Low levels of a Cornell potential with a Gaussian contact term for charmonium, bounded by tangent power laws

In the continuum in three dimensions, H = −0.625∇² + V(r), in GeV and GeV⁻¹, for two quarks of mass 1.6, with V(r) = −0.5/r + 0.18r + 0.2e^(−r²). A level (n,ℓ) has n radial nodes and angular momentum ℓ. Bound (0,0), (0,1), (1,0), (0,2), (1,1), (2,0), (0,4), (2,1) and (1,3), with errors relative to each level's kinetic energy.

Bounds are rounded outwards (lower ones down, upper ones up). Errors and gaps come from the printed numbers.

Here V′ = 0.5/r² + 0.18 − 0.4r e^(−r²) is positive, and V″ = 0.4(2r² − 1)e^(−r²) − 1/r³. If V is a convex function of h(r), each tangent c + a h lies below V and bounds every level from below, by min–max. Concavity gives upper bounds. Any contact radius t is valid. The tables round the best t, and give the tangent's a and c, the level in the potential a h, and the bound that results. Errors are measured from the middle of the node count's intervals, in the last table.

For h = r², rV″ − V′ = −1.5/r² − 0.18 + 0.8r³e^(−r²) is negative, so V is concave in h. Then a = 0.25/t³ + 0.09/t − 0.2e^(−t²) and c = 0.03(3t² − 25)/t + 0.2(1 + t²)e^(−t²). The oscillator gives E ≤ c + M√(0.625a), with M = 4n + 2ℓ + 3. This is best where t³V′ = 0.5t + 0.18t³ − 0.4t⁴e^(−t²) equals 0.3125M².
level | M | t | a | c | level of a h | upper | error
(0,0) | 3 | 2.2 | 0.06281 | −0.1337 | 0.5944 | 0.461 | 35%
(0,1) | 5 | 3.3 | 0.03423 | 0.0698 | 0.7313 | 0.802 | 17%
(1,0) | 7 | 4.2 | 0.02480 | 0.1994 | 0.8715 | 1.071 | 33%
(0,2) | 7 | 4.2 | 0.02480 | 0.1994 | 0.8715 | 1.071 | 10%
(1,1) | 9 | 5 | 0.020000 | 0.3000 | 1.0062 | 1.307 | 23%
(2,0) | 11 | 5.8 | 0.016799 | 0.3927 | 1.1271 | 1.520 | 30%
(0,4) | 11 | 5.8 | 0.016799 | 0.3927 | 1.1271 | 1.520 | 5.8%
(2,1) | 13 | 6.5 | 0.0147565 | 0.4696 | 1.2485 | 1.719 | 24%
(1,3) | 13 | 6.5 | 0.0147565 | 0.4696 | 1.2485 | 1.719 | 14%

For h = −1/r^(3/2), rV″ + 5V′/2 = 0.25/r² + 0.45 + (0.8r³ − 1.4r)e^(−r²) is positive, so V is convex in h. Then a = √t (25 + 9t² − 20t³e^(−t²))/75 and c = (9t² − 5)/(30t) − (4t² − 3)e^(−t²)/15. By scaling, E ≥ c + 0.625ε(1.6a)⁴, where ε is a node-count bound for −∇² − 1/r^(3/2).
level | ε | t | a | c | level of a h | lower | error
(0,0) | −0.29863 | 1.34 | 0.51197 | 0.2313 | −0.0840 | 0.147 | 63%
(0,1) | −0.0026538 | 2.6 | 1.8367 | 0.7140 | −0.1237 | 0.590 | 42%
(1,0) | −0.011156 | 2.1 | 1.20643 | 0.53877 | −0.09680 | 0.441 | 110%
(0,2) | −0.00019705 | 3.6 | 3.583 | 1.0337 | −0.1330 | 0.900 | 29%
(1,1) | −0.00043492 | 3.2 | 2.7939 | 0.9078 | −0.1085 | 0.799 | 81%
(2,0) | −0.0014003 | 2.8 | 2.1282 | 0.7797 | −0.1177 | 0.662 | 125%
(0,4) | −0.0000080925 | 5.3 | 8.528 | 1.5586 | −0.1753 | 1.383 | 19%
(2,1) | −0.00011355 | 3.8 | 4.028 | 1.0961 | −0.1224 | 0.973 | 100%
(1,3) | −0.000012278 | 5 | 7.4536 | 1.4667 | −0.1552 | 1.311 | 53%

For h = r, V″ = 0.4(2r² − 1)e^(−r²) − 1/r³ is negative, so V is concave in h. Then a = 0.5/t² + 0.18 − 0.4t e^(−t²) and c = 0.2(1 + 2t²)e^(−t²) − 1/t. By scaling, E ≤ c + 0.625ε(1.6a)^(2/3), where ε is a node-count bound for −∇² + r.
level | ε | t | a | c | level of a h | upper | error
(0,0) | 2.3382 | 2 | 0.29035 | −0.4670 | 0.8766 | 0.410 | 19%
(0,1) | 3.3613 | 3.1 | 0.23195 | −0.3223 | 1.0849 | 0.763 | 5.8%
(1,0) | 4.088 | 3.9 | 0.21287 | −0.2564 | 1.2461 | 0.990 | 15%
(0,2) | 4.2482 | 4.1 | 0.20974 | −0.2439 | 1.2822 | 1.039 | 2.9%
(1,1) | 4.8845 | 4.7 | 0.202635 | −0.2128 | 1.4408 | 1.228 | 6.7%
(2,0) | 5.5206 | 5.4 | 0.197147 | −0.1852 | 1.5988 | 1.414 | 11%
(0,4) | 5.7945 | 5.7 | 0.195389 | −0.17544 | 1.66818 | 1.4928 | 0.95%
(2,1) | 6.2077 | 6.1 | 0.19344 | −0.1639 | 1.7752 | 1.612 | 5.8%
(1,3) | 6.3322 | 6.2 | 0.193007 | −0.1613 | 1.8081 | 1.647 | 2.5%

A validated node count gives the true levels. They are shown with the gap between the best bounds above, the uncertified kinetic energy and mean radius, and the local power 1 + rV″/V′ there:
level | E between | envelope gap | ⟨T⟩ | ⟨r⟩ | power
(0,0) | 0.3497 and 0.3498 | 82% | 0.320 | 1.94 | 0.50
(0,1) | 0.7417 and 0.7418 | 47% | 0.365 | 3.11 | 0.56
(1,0) | 0.9253 and 0.9254 | 125% | 0.439 | 3.81 | 0.68
(0,2) | 1.0264 and 1.0265 | 32% | 0.432 | 4.06 | 0.71
(1,1) | 1.1954 and 1.1955 | 88% | 0.488 | 4.70 | 0.78
(2,0) | 1.3538 and 1.3539 | 135% | 0.555 | 5.31 | 0.82
(0,4) | 1.48752 and 1.48753 | 20% | 0.558 | 5.68 | 0.84
(2,1) | 1.5769 and 1.5770 | 106% | 0.601 | 6.07 | 0.86
(1,3) | 1.6316 and 1.6317 | 55% | 0.607 | 6.22 | 0.87

Of the eight steps between these levels in order of energy, the envelopes prove (0,0) < (0,1). Concavity in r² itself (Baumgartner–Grosse–Martin) puts (1,0) below (0,2) and (2,1) below (1,3), in fact by 0.10 and 0.055.